Quantum Max Cut on a graph with 7 vertices and 8 edges

On 7 qubits, hᵢⱼ = (1 − SWAPᵢⱼ)/2 projects on a singlet. Bound the top eigenvalue λ of Σ hᵢⱼ over the 8 edges 1–2, 1–4, 2–3, 3–4, 4–5, 5–6, 5–7, 6–7.

Bounds are rounded outwards (lower ones down, upper ones up). Percentages come from the printed bounds, and the share of λ that the matching achieves is rounded down.

Any state's score bounds λ from below. A maximum cut, {1,3,5,7} | {2,4,6}, misses 5–7, and scores 7/2 as a product state. Singlets on the matching 2–3, 4–5, 6–7 leave 1/4 on the other edges, and score 3 + 5/4 = 4.25.

From above, a star of d edges has Σh ≤ (d+1)/2, so the positive parts of 2⟨h⟩ − 1 form a fractional matching. Its dual, yᵢ + yⱼ ≥ 1 with y = 1/2 on every vertex, gives λ ≤ (8 + 3.5)/2 = 5.75.

Squares of Hermitian operators are nonnegative, and expand by h² = h and {hᵢⱼ, hᵢₖ} = (hᵢⱼ + hᵢₖ − hⱼₖ)/2.
  (3 − 2(h₁₂ + h₂₃))² = 9 − 6(h₁₂ + h₂₃) − 2h₁₃, weight 1
  (2 − (h₁₄ + h₃₄ + h₄₅))² = 4 − 2(h₁₄ + h₃₄ + h₄₅) − 0.5(h₁₃ + h₁₅ + h₃₅), weight 3
  (3 − 2(h₅₆ + h₅₇ + h₆₇))² = 9 − 6(h₅₆ + h₅₇ + h₆₇), weight 1
The weighted sum is ≥ 0, with constant 9 + 3×4 + 9 = 30. Dropping non-edges, each coefficient of −h should reach 6:
  1–2, 2–3: 6
  1–4, 3–4: 3×2 = 6
  4–5: 3×2 = 6
  5–6, 5–7: 6
  6–7: 6
So λ ≤ 30/6 = 5.

Diagonalization certifies 4.95160 ≤ λ ≤ 4.95161. Measured from the lower end, the stars are 16% off and these squares 0.98%. At level k of a hierarchy, a semidefinite program finds the best sum of squares of degree-k polynomials in Paulis or swaps:
  Pauli level 1 (12 moments): λ ≤ 6.8751, 39% off
  swap level 1 (53 moments): λ ≤ 4.95161, <0.001% off
  Pauli level 2 (53 moments): λ ≤ 4.95161, <0.001% off
  swap level 2 (89 moments, 0.3 s): λ ≤ 4.95161, <0.001% off

Total spin 7/2 scores 0. For each lower total spin S, the top eigenvalue, and its bound from swap level 1 with ⟨hS²⟩ = S(S+1)⟨h⟩ imposed:
  S = 5/2, irrep [6,1], dimension 7 − 1 = 6: x/2 ≈ 2.388, where x⁴ − 11x³ + 40x² − 52x + 14 = 0; bound 2.388
  S = 3/2, irrep [5,2], dimension 21 − 7 = 14: 3.996; bound 4.079
  S = 1/2, irrep [4,3], dimension 35 − 21 = 14: x/2 ≈ 4.952, where x³ − 23x² + 171x − 409 = 0; bound 4.952
Only S = 1/2 has a bound reaching λ.

By the printed squares alone, the matching achieves 4.25/5 ≥ 85.0% of λ.